Raising a lower bound with cutting planes, one fixed square at a time: the π electrons of the guanidinium ion

The guanidinium ion (CH₆N₃⁺, SMILES NC(N)=[NH2+], with its heavy atoms numbered from the left). Bond lengths in Å: N1–C, C–N3, C–N4 1.33. We keep 6 electrons in 4 localized RHF/6-31G* orbitals, and freeze the other 26. Filled in the mean field: 1 = π(N1–C), 2 = π(C–N3), 3 = π(C–N4). Empty: 4 = p(N1) − p(C) + p(N3) + p(N4).

Let a_p and b_p remove an up and a down electron from orbital p, and E_pq = a_p†a_q + b_p†b_q. Then H = Σ h_pq E_pq + ½ Σ (pq|rs) (E_pq E_rs − δ_qr E_ps) is defined by these rounded integrals, with h_pq = h_qp and (pq|rs) = (qp|rs) = (rs|pq). Any others are set to zero. That can drop small repulsion integrals, apart from their mean field, which we add to h. With that and the rounding, this H is only a model of the active space. Energies are in millihartree.
h11 = −2275, h22 = −2275, h33 = −2275, h44 = −2042, h12 = −78, h13 = −78, h14 = 65, h23 = −78, h24 = 65, h34 = 65
(11|11) = 601, (11|22) = 248, (11|33) = 248, (11|44) = 386, (22|22) = 601, (22|33) = 248, (22|44) = 386, (33|33) = 601, (33|44) = 386, (44|44) = 506
(12|12) = 6, (13|13) = 6, (14|14) = 69, (23|23) = 6, (24|24) = 69, (34|34) = 69
(11|12) = −5, (11|13) = −5, (11|14) = 92, (11|23) = 15, (11|24) = −47, (11|34) = −47, (22|12) = −5, (22|13) = 15, (22|14) = −47, (22|23) = −5, (22|24) = 92, (22|34) = −47, (33|12) = 15, (33|13) = −5, (33|14) = −47, (33|23) = −5, (33|24) = −47, (33|34) = 92, (44|12) = 20, (44|13) = 20, (44|14) = −48, (44|23) = 20, (44|24) = −48, (44|34) = −48
(12|13) = 4, (12|14) = −14, (12|23) = 4, (12|24) = −14, (12|34) = −4, (13|14) = −14, (13|23) = 4, (13|24) = −4, (13|34) = −14, (14|23) = −4, (14|24) = 7, (14|34) = 7, (23|24) = −14, (23|34) = −14, (24|34) = 7

E₀ is the lowest energy of this finite-basis H for 6 electrons with total spin 0. ⟨H⟩ is linear in the moments γ_pq = ⟨E_pq⟩ and Γ(pq|rs) = ⟨E_pq E_rs⟩ − δ_qr γ_ps, the spin-free one- and two-electron reduced density matrices (RDMs). As H is real, we can take the state to be real, with γ_pq = γ_qp and Γ(pq|rs) = Γ(rs|pq) = Γ(qp|sr). Minimizing ⟨H⟩ over all values of the moments that meet a chosen set of necessary conditions is a semidefinite program, and gives a lower bound (the variational 2-RDM method, or bootstrap).

Our operators are the excitations E_pq, the triplet excitations M_pq = √6 b_p†a_q, the singlet pairs S_pq = b_q a_p + b_p a_q, the triplet pairs T_pq = √6 a_q a_p, the hole pairs S† and T†, and c_p = √2 a_p and c†. The square roots only clear fractions. Averaging a state over all directions of its spin leaves γ and Γ unchanged, so we always do so, for trial states too. Then γ and Γ determine the averages of our operators' products. Normal ordering gives
⟨E_pq†E_rs⟩ = δ_pr γ_qs + Γ(qp|rs)
⟨S_pq†S_rs⟩ = Γ(pr|qs) + Γ(ps|qr)
For holes, add 2δ_pq w_rs + 2δ_rs w_pq − δ_ps w_rq − δ_rq w_ps to each Γ(pq|rs), where w = δ − γ.

The N-representability conditions that we impose are:
- Sum rules, two for the number of electrons and one for the total spin: Σ γ_pp = 6, Σ_r Γ(pq|rr) = 5γ_pq and Σ_r Γ(pr|rq) = −γ_pq.
- Box bounds: 0 ≤ γ_pp ≤ 2, 0 ≤ Γ(pp|qq) ≤ 4, and any other γ is within ±1 and Γ within ±2.
- ⟨A†A⟩ ≥ 0 for each single operator A above.
- The square O†O has ⟨O†O⟩ ≥ 0 for every real combination O of the operators in a chosen basis, so that their moment matrix ⟨A†B⟩ is positive semidefinite. It has a block for each type of operator, and the constant 1 counts as type E. Complete blocks give the P (S, T), Q (S†, T†) and G (E, M) conditions. With only two holes, Q alone would already be exact.

This H is small enough to diagonalize, so we do that first. To make a trial state, we take the main kets of the exact lowest state, and optimize and round their amplitudes. This trial state, which we don't normalize, gives an upper bound. In its kets, pq creates the singlet pair a_p†b_q† + a_q†b_p†, and pp creates a_p†b_p†.
ψ = 200|11 22 33⟩ − 11|11 22 44⟩ − 11|11 33 44⟩ − 11|22 33 44⟩ − |11 22 34⟩ + |11 23 44⟩ − |11 24 33⟩ + |12 33 44⟩ + |13 22 44⟩ − |14 22 33⟩
Its energy is U ≈ −8918.653, and its correlation energy, counted from its first ket, is 11.7. The orbitals hold 1.99, 1.99, 1.99 and 0.02 electrons, each rounded separately. By the gap we mean U minus the lower bound, and by a gain or loss a rise or fall of the lower bound. We also solve with complete blocks beforehand, and use that bound and E₀ to judge our progress and decide when to stop.

We start with the operators that come nearest to annihilating ψ, those whose ⟨A†A⟩ in ψ is under 0.5 times its average over all states with this number and spin:
Block E: all but the constant, E11, E22, E33, E41, E42 and E43
Block M: all but M41, M42 and M43
Block S: S14, S24, S34, S44
Block S†: all but S44†
Block T: T14, T24, T34
Block c: c4
Block c†: all but c4†
The bound is then −9423.

Instead of enlarging the basis, we now add cutting planes: single conditions ⟨O†O⟩ ≥ 0, in which O has up to 4 terms with fixed coefficients. The most violated cut on a few operators is the lowest eigenvector of their moment matrix at the minimizer. We also try 1 − θ times that matrix plus θ times the trial state's, which favours an O that nearly annihilates ψ. The eigenvectors are scaled and rounded to integers.

If the square averages to −v at the minimizer and to s in ψ, then moving the minimizer a fraction v/(v + s) of the way to ψ satisfies the cut. So its gain has the ceiling gap × v/(v + s). At each step we search all the operators, in the basis or not, for small sets that give a violated cut, and shortlist up to ten by cheap estimates that use ψ. We make their cuts for θ = 0, 0.5, 0.8 and 0.95, and discard any that the minimizer satisfies. We try the rest by solving again, and keep the best. Those that we show or work through are picked afterwards: the winner, and a random sample that favours cuts from the same set. Choices are made before rounding, and ties or very near ties are broken arbitrarily. Gains, losses and computed bounds follow from the rounded gaps, so a very small gain or loss shows as zero. Moments, matrix entries, weights and other diagnostics are each rounded from unrounded values, so they can disagree in the last digits, or show as zero when small. Numbers are computed in floating point unless they are called proved. Proved bounds are rounded outwards, and the windows between them come from the printed numbers, as do percentages. By the minimizer we mean the optimal moments, taken near their analytic centre if they aren't unique.

The dual solution is a certificate: it writes ⟨H⟩ as the bound plus nonnegative terms, such as weighted squares. A term's slack is its value in ψ, so the slacks add up to the gap and show where the bound, or ψ, falls short. In a tight certificate, an operator's square can therefore have a large weight only if the operator nearly annihilates ψ. A certificate's split into squares isn't unique, so squares that we quote in different places can come from different splits.

Step 1. The gap is 504. We try 18 cuts, and show 5.
Terms with most slack, taking at most one from each block: 69(2 + Γ(14|14)) has 130; 69(2 + Γ(24|24)) has 130.
The minimizer has Γ(14|14) = −2 (−0.11 in ψ; coefficient 69 in ⟨H⟩, counting every term with this moment) and Γ(24|24) = −2 (−0.11 in ψ; coefficient 69 in ⟨H⟩). For A = S11†, B = S22†, C = S33† and D = S44†,
⟨A†A⟩ = 4 − 4γ11 + 2Γ(11|11) = 0
⟨A†B⟩ = 2Γ(12|12) = 0, ⟨B†B⟩ = 4 − 4γ22 + 2Γ(22|22) = 0
⟨A†C⟩ = 2Γ(13|13) = 0, ⟨B†C⟩ = 2Γ(23|23) = 0, ⟨C†C⟩ = 4 − 4γ33 + 2Γ(33|33) = 0
⟨A†D⟩ = 2Γ(14|14) = −4, ⟨B†D⟩ = 2Γ(24|24) = −4, ⟨C†D⟩ = 2Γ(34|34) = −4, ⟨D†D⟩ = 4 − 4γ44 + 2Γ(44|44) = 4
In ψ, these entries are 0.01; 0.012, 0.01; 0.012, 0.012, 0.01; −0.218, −0.218, −0.218, 3.96.
θ | O | ⟨O†O⟩ | in ψ | ceiling | gain
0 | A + B + C + D | −20 | 2.8 | 442 | 345
0.8 | 2A + 2B + 2C + D | −44 | 1.8 | 484 | 379
0.95 | 3A + 3B + 3C + D | −68 | 1.0 | 497 | 391
0.95 | 8 S11† + S44† | −60 | 1.2 | 494 | 129
0.5 | S22† + S33† + S44† | −12 | 3.1 | 401 | 207
We keep the square of 3 S11† + 3 S22† + 3 S33† + S44†. Since S33† puts an electron into the nearly full π(C–N4), it nearly annihilates ψ, and its square averages to only 0.012 there.

Step 2. The gap is 113.3. We try 19 cuts, and show 6.
Terms with most slack: 14(2 + Γ(14|24)) has 28; 14(2 + Γ(14|34)) has 28; 14(2 + Γ(24|34)) has 28.
The minimizer has Γ(14|24) = −2 (−0.01 in ψ; coefficient 14 in ⟨H⟩) and Γ(24|34) = −2 (−0.01 in ψ; coefficient 14 in ⟨H⟩). For A = S44, B = S12 and C = S23,
⟨A†A⟩ = 2Γ(44|44) = 0
⟨A†B⟩ = 2Γ(14|24) = −4, ⟨B†B⟩ = Γ(11|22) + Γ(12|21) = 2
⟨A†C⟩ = 2Γ(24|34) = −4, ⟨B†C⟩ = Γ(12|23) + Γ(13|22) = 0, ⟨C†C⟩ = Γ(22|33) + Γ(23|32) = 2
In ψ, these entries are 0.037; −0.02, 1.99; −0.02, 0.00, 1.99.
θ | O | ⟨O†O⟩ | in ψ | ceiling | gain
0 | 2A + B + C | −28 | 4.0 | 99 | 49.0
0.8 | 3A + B + C | −44 | 4.1 | 104 | 51.3
0.95 | 7A + B + C | −108 | 5.2 | 108 | 54.0
0 | 2 S44 + S12 + S13 + S23 | −42 | 5.9 | 99 | 73.5
0.95 | 7 S44 + S12 + S13 | −108 | 5.2 | 108 | 54.0
0.95 | 5 S12† + 5 S13† + 5 S23† + S44† | −116 | 3.4 | 110 | 81.2
We keep the square of 5 S12† + 5 S13† + 5 S23† + S44†. Since S23† puts an electron into the nearly full π(C–N3), it nearly annihilates ψ, and its square averages to only 0.0001 there.

Step 3. The gap is 32.1. We try 35 cuts, and show 8.
The minimizer has Γ(14|33) = 2 (−0.02 in ψ; coefficient −94 in ⟨H⟩) and Γ(24|33) = 2 (−0.02 in ψ; coefficient −94 in ⟨H⟩). For A = E14, B = E24, C = E33 and D = E34,
⟨A†A⟩ = γ44 + Γ(14|41) = 0
⟨A†B⟩ = Γ(14|42) = 0, ⟨B†B⟩ = γ44 + Γ(24|42) = 0
⟨A†C⟩ = Γ(14|33) = 2, ⟨B†C⟩ = Γ(24|33) = 2, ⟨C†C⟩ = γ33 + Γ(33|33) = 4
⟨A†D⟩ = Γ(14|43) = 0, ⟨B†D⟩ = Γ(24|43) = 0, ⟨C†D⟩ = γ34 + Γ(33|34) = 2, ⟨D†D⟩ = γ44 + Γ(34|43) = 0
In ψ, these entries are 0.006; 0.0012, 0.006; −0.02, −0.02, 3.99; 0.0012, 0.0012, −0.02, 0.006.
θ | O | ⟨O†O⟩ | in ψ | ceiling | gain
0 | A + B − C + D | −8.0 | 4.1 | 21.2 | 11.9
0.5 | 2A + 2B + 2D − C | −20 | 4.3 | 26.4 | 14.9
0.8 | 3A + 3B + 3D − C | −32 | 4.6 | 28.1 | 15.9
0.95 | 11A + 11B + 11D − C | −128 | 8.4 | 30 | 17.4
0.95 | 15 E14 − 1 | −29 | 2.7 | 29.4 | 5.7
0 | S14† + S24† + S34† + S44† | −8.0 | 4.1 | 21.2 | 11.9
0.95 | 33 S14† + S44† | −128 | 5.4 | 31 | 5.8
0 | 3 c4 − c1 − c2 − c3 | −12 | 6.3 | 21.0 | 11.9
We keep the square of 11 E14 + 11 E24 + 11 E34 − E33.

Step 4. The gap is 14.69. We try 13 cuts, and show 5.
For A = S11†, B = S22†, C = S33† and D = S44†,
⟨A†A⟩ = 4 − 4γ11 + 2Γ(11|11) = 0
⟨A†B⟩ = 2Γ(12|12) = 0, ⟨B†B⟩ = 4 − 4γ22 + 2Γ(22|22) = 0
⟨A†C⟩ = 2Γ(13|13) = 0, ⟨B†C⟩ = 2Γ(23|23) = 0, ⟨C†C⟩ = 4 − 4γ33 + 2Γ(33|33) = 0
⟨A†D⟩ = 2Γ(14|14) = −0.222, ⟨B†D⟩ = 2Γ(24|24) = −0.222, ⟨C†D⟩ = 2Γ(34|34) = −0.222, ⟨D†D⟩ = 4 − 4γ44 + 2Γ(44|44) = 4
In ψ, these entries are 0.012; 0.012, 0.012; 0.012, 0.012, 0.012; −0.218, −0.218, −0.218, 3.96.
θ | O | ⟨O†O⟩ | in ψ | ceiling | gain
0 | 5A + 5B + 5C + D | −2.7 | 0.12 | 14.1 | 9.20
0.5 | 6A + 6B + 6C + D | −4.0 | <0.01 | 14.7 | 10.15
0 | 10 M14 + 10 M34 − M41 − M43 | −9.3 | 2.0 | 12.1 | 0.00
0 | 40 c4 − c1 − c2 − c3 | −1.3 | 38 | 0.49 | 0.09
0 | 18 c1† + 18 c2† + 18 c3† + c4† | −1.3 | 11 | 1.55 | 0.21
We keep the square of 6 S11† + 6 S22† + 6 S33† + S44†.

Step 5. The gap is 4.54. We try 21 cuts, and show 7.
Slack in each block or other part of the certificate, leaving out any that rounds to zero: cuts 4.19, M 0.21, S† 0.14.
Terms with most slack: the square of S12† + S13† + S23† + 0.2 S44† with weight 17 has 2.4; the square of E14 + E24 + E34 − 0.09 E33 with weight 16 has 1.1.
The minimizer has Γ(14|14) = −0.16 (−0.11 in ψ; coefficient 69 in ⟨H⟩) and Γ(24|24) = −0.16 (−0.11 in ψ; coefficient 69 in ⟨H⟩). For A = S44, B = S11, C = S22 and D = S33,
⟨A†A⟩ = 2Γ(44|44) = 0.07275
⟨A†B⟩ = 2Γ(14|14) = −0.3267, ⟨B†B⟩ = 2Γ(11|11) = 3.97
⟨A†C⟩ = 2Γ(24|24) = −0.3267, ⟨B†C⟩ = 2Γ(12|12) = 0.024, ⟨C†C⟩ = 2Γ(22|22) = 3.97
⟨A†D⟩ = 2Γ(34|34) = −0.3267, ⟨B†D⟩ = 2Γ(13|13) = 0.024, ⟨C†D⟩ = 2Γ(23|23) = 0.024, ⟨D†D⟩ = 2Γ(33|33) = 3.97
In ψ, these entries are 0.03656; −0.2180, 3.987; −0.2180, 0.012, 3.99; −0.2180, 0.012, 0.012, 3.99.
θ | O | ⟨O†O⟩ | in ψ | ceiling | gain
0 | 12A + B + C + D | −1.0 | 1.6 | 1.75 | 0.27
0.5 | 14A + B + C + D | −1.1 | 0.89 | 2.51 | 0.40
0.8 | 17A + B + C + D | −0.24 | 0.37 | 1.79 | 0.08
0.95 | 15 M14 + 15 M24 − M41 − M42 | −14 | 0.3 | 4.4 | 0.00
0.8 | 14 M24 − 9 M22 + 9 M44 − M42 | −11 | 0.6 | 4.3 | 0.00
0.5 | 40 S14† + S44† | −5.0 | 5.7 | 2.12 | 0.00
0 | 6 S22† + 5 S24† + 5 S34† + S44† | −2.3 | 2.1 | 2.37 | 0.00
We keep the square of 14 S44 + S11 + S22 + S33. To see why S44 and S33 go together, note that S44|11 22 44⟩ = S33|11 22 33⟩. These kets have amplitudes −11 and 200 in ψ, so they cancel in S44 + 0.055 S33. Its square averages to 0.025 in ψ, against 0.037 for S44 alone.

Step 6. The gap is 4.14. We try 12 cuts, and show 4.
The minimizer has γ44 = 0.027 (0.018 in ψ) and γ14 = 0.06 (−0.01 in ψ; coefficient 130 in ⟨H⟩). For A = S14† and B = S44†,
⟨A†A⟩ = 2 − γ11 − γ44 + Γ(11|44) + Γ(14|41) = 0.0008
⟨A†B⟩ = −2γ14 + 2Γ(14|44) = −0.109, ⟨B†B⟩ = 4 − 4γ44 + 2Γ(44|44) = 3.94
In ψ, these entries are 0.0001; 0.0198, 3.96.
θ | O | ⟨O†O⟩ | in ψ | ceiling | gain
0 | 30A + B | −1.9 | 5.2 | 1.11 | 0.00
0.5 | 11 M14 + 11 M24 − M41 − M42 | −8.6 | 1.4 | 3.6 | 0.00
0 | 15 S44 + S11 + S22 + S33 | −0.082 | 0.64 | 0.47 | 0.03
0 | 30 S24† + S44† | −1.9 | 5.2 | 1.11 | 0.00
We keep the square of 15 S44 + S11 + S22 + S33. Note that S44|11 33 44⟩ = S22|11 22 33⟩. These kets have amplitudes −11 and 200 in ψ, so they cancel in S44 + 0.055 S22. Its square averages to 0.025 in ψ, against 0.037 for S44 alone.

With 6 cuts, the bound is −8922.76 and the gap is 4.11. We stop here, because our limited search finds no candidate that gains much, though a wider one might. These are the cuts' weights in the final certificate, and what each is now worth:
step | gain when added | weight now | loss if removed now
1 | 391 | 0 | 0.00
2 | 81.2 | 0.70 | 81.2
3 | 17.4 | 0.14 | 17.05
4 | 10.15 | 1.7 | 3.41
5 | 0.40 | 0 | 0.00
6 | 0.03 | 0.46 | 0.03
Putting the cuts' terms into the basis instead (5 more operators), so that the solver can choose the coefficients, leaves a gap of 0.009.

For comparison, we can always take the most violated cut that we find, with θ = 0. To offset the factors √6, we divide the violations in blocks M, T and T† by 3 before comparing them. That gives these cuts and gaps: 2 S44 + S12 + S13 + S23 → 431; 2 S44 + S11 + S22 + S33 → 120.3; E14 − E22 + E24 + E34 → 108.3; 4 S44 + S11 + S22 + S33 → 56.6; 4 S44 + S12 + S13 + S23 → 51.3; 2 S14† + 2 S24† + 2 S34† + S44† → 48.3. After as many cuts, the search above had 4.11.

Completing every block, which gives all of P, Q and G, would leave a gap of 0.009. Adding the T1 and T2 conditions as well, ⟨O†O + OO†⟩ ≥ 0 for every cubic O, would leave 0.009.

The sum-of-squares certificate for the conditions that we chose, rounded to rational numbers and verified in exact arithmetic, proves E₀ ≥ −8922.77.

With the trial state, we have proved −8922.77 ≤ E₀ ≤ −8918.65, a window of 4.12, or 35% of ψ's correlation energy. Our earlier diagonalization gave E₀ ≈ −8918.66, so the lower bound is off by 4.11 and the upper by 0.01.